Sum-rule bounds on the polarizability of chlorosilane

Chlorosilane, H₃SiCl, has Si–Cl in that order along the threefold axis z, and one H in the yz plane. It has Si–H = 1.49 Å, Si–Cl = 2.08 Å and ∠HSiCl = 109°. Ĥ is the Coulomb Hamiltonian of 4 electrons (30 more are frozen) in 4 orbitals: 4e⁴ of Hartree–Fock (RHF) in aug-cc-pVDZ, and the 2 virtual combinations spanning their coupled response to an electric field along z. Its rounded integrals define a finite-basis problem, not the continuum one. Energies are in Eh, with totals counted from E(RHF) = −750.226 Eh. The Fock levels are 4e −0.451 (70% on Cl) and v₁ 0.239. Percentages are uncertified weights of orbitals on sets of like atoms and, below, of vectors in excitations i → a of the RHF determinant (only the largest are listed).

ψ is the lowest of 12 ¹A′ states (in Cs). An excited state n, at ω above it, has strength s = |⟨n|Z|ψ⟩|², where Z sums the electrons' coordinates. Bound α_zz = 2Σs/ω in atomic units, from the sums m_k = Σsωᵏ, which are expectation values in ψ, and a sharp floor under ω. Bounds are rounded outwards. Widths are taken from the printed bounds; other table entries, intermediate steps and diagnostics use unrounded values.

Z takes ψ into 11 excited ¹A′ states, as 99.6% 4e → v₁. The lowest (99.8% 4e → v₁) has ω ≥ Δ = 0.446. Both ψ and Δ come from an untimed diagonalization, and are then verified. The sums are m₀ = 5.57761, m₁ = 2.74650, m₂ = 1.35537 and m₃ = 0.671856. Putting every ω at Δ gives Unsöld's α_zz ≤ 2m₀/Δ = 11.155/0.446 ≈ 25.1. The mean is a₁ = m₁/m₀ = 0.49242, so by convexity α_zz ≥ 11.155/0.49242 ≈ 22.65. With the variance b₁² = m₂/m₀ − a₁² ≈ 0.00053, the worst case is a 2×2 matrix with elements a₁, b₁ and a* that has one level at Δ. That needs a* = 0.446 + 0.00053/(0.49242 − 0.446) ≈ 0.4574, so α_zz ≤ 11.155/(0.49242 − 0.00053/0.4574) < 22.708. From m₃ the true element is a₂ ≈ 1.016, and 11.155/(0.49242 − 0.00053/1.016) ≈ 22.67 is a lower bound again. In general the sums through m_2k fix k Lanczos steps, and α_zz = 2m₀/(a₁ − b₁²/(a₂ − b₂²/…)). As the derivatives of 1/ω alternate in sign, this is too low when cut off after a_k (Gauss), and too high when closed by the a* that puts a pole at Δ (Radau):
k | a_k | b_k | a* | α_zz ≥ | ≤ | width/middle
1 | 0.4924 | 0.02300 | 0.4574 | 22.654 | 22.708 | 0.24%
2 | 1.016 | 0.05351 | 0.4511 | 22.6780 | 22.6783 | 0.0013%
3 | 1.649 | 0.3143 | 0.5284 | 22.6781 | 22.6782 | 0.00044%

The 3 steps take 0.3 ms. At k = 2, Gauss puts the rounded strengths 5.567 at 0.491 and 0.011 at 1.017, and Radau 0.012 at 0.446, 5.555 at 0.492 and 0.010 at 1.022. The uncertified spectrum's main lines are 5.57 at 0.491 (99% 4e → v₁). Radau's pole at Δ gives 0.25% of its bound, but that level is dark. The upper side has 72% of the unrounded slack. The oscillator strengths sum to 2m₁ = 5.49, against 4 active electrons, and Kirkwood's continuum formula 4m₀²/4 = 31.11 is no lower bound here: it exceeds the upper one.

For comparison, coupled Hartree–Fock with all electrons and all of aug-cc-pVDZ gives α_zz = 46.6 (uncertified). At a frequency ν < 0.446, 2/ω becomes 1/(ω − ν) + 1/(ω + ν). At k = 3, the ν² coefficient of α_zz lies in [93.8471, 93.8475], and α_zz(ν) in:
ν | k = 1 | k = 2 | k = 3
0.13 | [24.351, 24.434] | [24.3833, 24.3837] | [24.3834, 24.3835]
0.27 | [32.39, 32.73] | [32.4773, 32.4792] | [32.4776, 32.4777]
0.4 | [66.6, 73.3] | [67.173, 67.231] | [67.1751, 67.1787]

Changing Si–Cl from 2.08 Å, with new orbitals:
Si–Cl | Δ | m₀ | a₁ | b₁ | α_zz at k = 1 | at k = 3
1.80 Å | 0.459 | 6.044 | 0.5019 | 0.00851 | [24.0823, 24.0900] | [24.0861, 24.0862]
2.40 Å | 0.422 | 4.115 | 0.4769 | 0.0201 | [17.260, 17.295] | [17.2730, 17.2732]
2.80 Å | 0.413 | 3.216 | 0.4734 | 0.0194 | [13.585, 13.612] | [13.5922, 13.5923]

So α_zz falls at each step from 1.80 Å to 2.80 Å.